Bending LiH₂⁴⁺

In shape I: Nuclei 1–3, of charges 1, 3, 1, are fixed in the xy plane with R₁₂ = 1.4, R₂₃ = 2.1 and an angle of 60° at 2, which the x axis bisects. The angle opens to 90° in II, 120° in III, 150° in IV and 170° in V. An electron in ℝ³ has H = −½Δ − Σ Zᵢ/rᵢ in atomic units, Zᵢ being the 3 charges and rᵢ its distances to them. How do I, II, III, IV and V rank by the ground energy E, and by E + U with the nuclear repulsion U?

Bounds are rounded outwards (lower ones down, upper ones up). Differences come from the printed bounds.

First, each one's point group, its repulsion, and the upper bound from an atomic orbital exp(−Zᵢrᵢ) on the best site:
I (Cs): U = 3/1.4 + 1/√3.43 + 3/2.1 is in [4.11137, 4.11138]. Site 2 feels the potential 1/1.4 + 1/2.1 ≈ 1.19, and gives E ≤ −5.68.
II (Cs): U = 3/1.4 + 3/2.1 + 1/√6.37 is in [3.96764, 3.96765]. Site 2 is as in I.
III (Cs): U = 3/1.4 + 3/2.1 + 1/√9.31 is in [3.89916, 3.89917]. Site 2 is as in I.
IV (Cs): U = 3/1.4 + 3/2.1 + 1/3.385591 is in [3.86679, 3.86680]. Site 2 is as in I.
V (Cs): U = 3/1.4 + 3/2.1 + 1/3.487215 is in [3.85819, 3.85820]. Site 2 is as in I.

By Lieb's monotonicity theorem, E can't fall if none of the 3 distances shrinks.
E(I) ≤ E(II): going from one to the other stretches R₁₃ from 1.85 to 2.52.
E(II) ≤ E(III): going from one to the other stretches R₁₃ from 2.52 to 3.05.
E(III) ≤ E(IV): going from one to the other stretches R₁₃ from 3.05 to 3.39.
E(IV) ≤ E(V): going from one to the other stretches R₁₃ from 3.39 to 3.49.

Write E = −k²/2. Relative to −½Δ + k²/2, each k/rᵢ has the eigenvalue 1/n on the nth shell of Sturmians (hydrogen orbitals with exponent k) about its site. Raising these to 1/(N+1) past shell N can only strengthen the attraction, and dropping them only weaken it, so finite matrices enclose E (Birman–Schwinger). The table has these enclosures, and how many of the 10 pairs they order.
N | I | II | III | IV | V | by E | by E+U | time
2 | [−6.75, −4.68] | [−6.75, −4.67] | [−6.75, −4.67] | [−6.75, −4.67] | [−6.75, −4.67] | 0 | 0 | 40 ms
4 | [−5.99, −5.26] | [−5.99, −5.24] | [−5.99, −5.23] | [−5.99, −5.23] | [−5.99, −5.22] | 0 | 0 | 50 ms
6 | [−5.83, −5.52] | [−5.82, −5.52] | [−5.82, −5.51] | [−5.82, −5.51] | [−5.82, −5.51] | 0 | 0 | 0.1 s
8 | [−5.77, −5.61] | [−5.77, −5.60] | [−5.76, −5.60] | [−5.76, −5.60] | [−5.76, −5.60] | 0 | 3 | 0.3 s
12 | [−5.727, −5.668] | [−5.724, −5.664] | [−5.721, −5.661] | [−5.719, −5.659] | [−5.718, −5.658] | 0 | 7 | 3.1 s

N = 12 leaves open III/IV, III/V, IV/V in E + U. The ground state is invariant under its point group, and the same shells give a floor ρ under the second invariant level. So an invariant Gaussian trial function with variance σ² has Temple's E ≥ ⟨H⟩ − σ²/(ρ − ⟨H⟩).
III: 246 functions (2.2 s) give E ≤ ⟨H⟩ ≤ −5.697091 and σ² ≤ 0.000494; with ρ = −2.6, E(III) ≥ −5.697091 − 0.000494/3.097091 ≥ −5.69726.
IV: 246 functions (2.4 s) give E ≤ ⟨H⟩ ≤ −5.695161 and σ² ≤ 0.000501; with ρ = −2.59, E(IV) ≥ −5.695161 − 0.000501/3.105161 ≥ −5.69533.
V: 246 functions (2.2 s) give E ≤ ⟨H⟩ ≤ −5.694578 and σ² ≤ 0.000514; with ρ = −2.59, E(V) ≥ −5.694578 − 0.000514/3.104578 ≥ −5.69475.

With the best bounds above, the differences in E are II − I in [0.000, 0.047] (0 by Lieb), III − II in [0.000, 0.027] (0 by Lieb), IV − III in [0.00176, 0.00210] and V − IV in [0.00041, 0.00076]. So I ≤ II ≤ III < IV < V. The differences in E + U are IV − V in [0.00783, 0.00820], III − IV in [0.03026, 0.03062], II − III in [0.041, 0.069] and I − II in [0.096, 0.144]. So V < IV < III < II < I.